Critical couplings of the well e^(−r) + 4e^(−5r), from Birman–Schwinger traces

In the continuum in three dimensions, H = −∇² − g v(r) (ħ = 1, mass ½), with v(r) = e^(−r) + 4e^(−5r). Bound states with ℓ = 0 appear at couplings g₁ < g₂ < …. Bound the first two from the sums Tₙ = Σⱼ gⱼ⁻ⁿ, then repeat for v multiplied by e^(−r) and for v multiplied by r.

Bounds are rounded outwards (lower ones down, upper ones up). Percentages come from the printed numbers.

At zero energy the reduced radial function obeys f″ = −g v f. Starting from f(∞) = 1, it is regular when the Jost function D(g) = f(0) vanishes. In f = Σ(−g)ⁿfₙ, with f₀ = 1, each fₙ₊₁ is v fₙ integrated twice from infinity. With D = Σ(−g)ⁿdₙ:

v f₀ = e^(−r) + 4e^(−5r)
f₁ = e^(−r) + 4e^(−5r)/25
d₁ = 1 + 4/25 = 29/25 = 1.16
v f₁ = e^(−2r) + 104e^(−6r)/25 + 16e^(−10r)/25
f₂ = e^(−2r)/4 + 26e^(−6r)/225 + 4e^(−10r)/625
d₂ = 1/4 + 26/225 + 4/625 = 8369/22500 ≈ 0.3719556
v f₂ = e^(−3r)/4 + 251e^(−7r)/225 + 2636e^(−11r)/5625 + 16e^(−15r)/625
f₃ = e^(−3r)/36 + 251e^(−7r)/11025 + 2636e^(−11r)/680625 + 16e^(−15r)/140625
d₃ = 1/36 + 251/11025 + 2636/680625 + 16/140625 ≈ 0.05453091
d₄ ≈ 0.004549341, d₅ ≈ 0.0002443145, d₆ ≈ 9.141466×10⁻⁶

Decimals are shown rounded, and later steps use unrounded values. D is the determinant Π(1 − g/gⱼ) of a positive kernel, so T₁ = d₁, T₂ = d₁T₁ − 2d₂, and so on by Newton's identities:

T₂ = 841/625 − 8369/11250 = 6769/11250 ≈ 0.6016889
T₃ = 196301/281250 − 242701/562500 + 60621327/370562500 ≈ 0.4300834
T₄ ≈ 0.4988967 − 0.2238015 + 0.06325585 − 0.01819736 ≈ 0.3201537
T₅ ≈ 0.2401614, T₆ ≈ 0.1804483

Positivity means Tₙ^(−1/n) < g₁ < Tₙ₋₁/Tₙ. By Bonferroni's inequalities, the first zero of D cut off at order n is a lower bound for odd n and an upper one for even n. A validated node count gives 1.33030361 < g₁ < 1.33030362, and brackets give each printed bound's relative error, from the middle of that interval.

n | Tₙ^(−1/n) | Tₙ₋₁/Tₙ | zero at order n
1 | 0.86 (35%) | none | 0.86 (35%)
2 | 1.289 (3.1%) | 1.93 (45%) | none
3 | 1.3247 (0.42%) | 1.400 (5.2%) | 1.301 (2.2%)
4 | 1.32941 (0.067%) | 1.344 (1.0%) | 1.3327 (0.18%)
5 | 1.33014 (0.012%) | 1.3331 (0.21%) | 1.33018 (0.0093%)
6 | 1.330274 (0.0022%) | 1.33092 (0.046%) | 1.3303080 (0.00033%)

Four traces also define a 2×2 Ritz problem, (T₁ − gT₂)(T₃ − gT₄) = (T₂ − gT₃)², or g² − 14.69768g + 17.86498 = 0. Its roots G₁ ≈ 1.337146 and G₂ ≈ 13.361 give g₁ ≤ 1.3372, 2.0 times closer than T₃/T₄, and g₂ ≤ 13.37. Taking G₂⁻⁴ ≈ 0.0000314 out of T₄ raises that trace's bound from 1.329414 to g₁ ≥ 1.329446, which removes 3.6% of its error. Taking G₁⁻² ≈ 0.55930 out of T₂ gives g₂ ≥ 4.85, which is 18% below the node count's g₂ ≈ 5.8981.

For v multiplied by e^(−r):
v f₀ = e^(−2r) + 4e^(−6r)
f₁ = e^(−2r)/4 + e^(−6r)/9
d₁ = 1/4 + 1/9 = 13/36 ≈ 0.3611111
v f₁ = e^(−4r)/4 + 10e^(−8r)/9 + 4e^(−12r)/9
f₂ = e^(−4r)/64 + 5e^(−8r)/288 + e^(−12r)/324
d₂ = 1/64 + 5/288 + 1/324 = 187/5184 ≈ 0.03607253
v f₂ = e^(−6r)/64 + 23e^(−10r)/288 + 47e^(−14r)/648 + e^(−18r)/81
f₃ = e^(−6r)/2304 + 23e^(−10r)/28800 + 47e^(−14r)/127008 + e^(−18r)/26244
d₃ = 1/2304 + 23/28800 + 47/127008 + 1/26244 ≈ 0.001640798
d₄ ≈ 0.00004236817
T₂ = 169/1296 − 187/2592 = 151/2592 ≈ 0.05825617
T₃ = 1963/93312 − 2431/186624 + 3375991/685843200 = 2217529/171460800 ≈ 0.01293315
T₄ ≈ 0.004670306 − 0.002101448 + 0.0005925105 − 0.0001694727 ≈ 0.002991896
Then g² − 46.51128g + 181.5843 = 0, so 4.2758 ≤ g₁ ≤ 4.302 and, from T₂, 15.3 ≤ g₂ ≤ 42.3.

For v multiplied by r:
v f₀ = r e^(−r) + 4r e^(−5r)
f₁ = (2 + r)e^(−r) + (8/125 + 4r/25)e^(−5r)
d₁ = 2 + 8/125 = 258/125 = 2.064
v f₁ = (2r + r²)e^(−2r) + (1008r/125 + 104r²/25)e^(−6r) + (32r/125 + 16r²/25)e^(−10r)
f₂ = (7/8 + r + r²/4)e^(−2r) + (317/3375 + 1016r/3375 + 26r²/225)e^(−6r) + (14/15625 + 16r/3125 + 4r²/625)e^(−10r)
d₂ = 7/8 + 317/3375 + 14/15625 = 3273149/3375000 ≈ 0.9698219
d₃ ≈ 0.1980138, d₄ ≈ 0.02251816
T₂ = 66564/15625 − 3273149/1687500 = 3915763/1687500 ≈ 2.320452
T₃ ≈ 4.7894132 − 2.0017125 + 0.5940415 ≈ 3.381742
T₄ ≈ 6.979916 − 2.250425 + 0.4087006 − 0.09007265 ≈ 5.048119
Then g² − 9.261091g + 5.744352 = 0, so 0.66714 ≤ g₁ ≤ 0.6686 and, from T₂, 3.47 ≤ g₂ ≤ 8.60.

In these two cases node counts give g₁ ≈ 4.2788 and 0.66726, and g₂ ≈ 18.620 and 4.0878, so g₂/g₁ goes from 4.43 to 4.35 and 6.13. Bargmann's 1/T₁ now falls short of g₁ by 35% and 27%, and T₂^(−1/2) by 3.2% and 1.6%.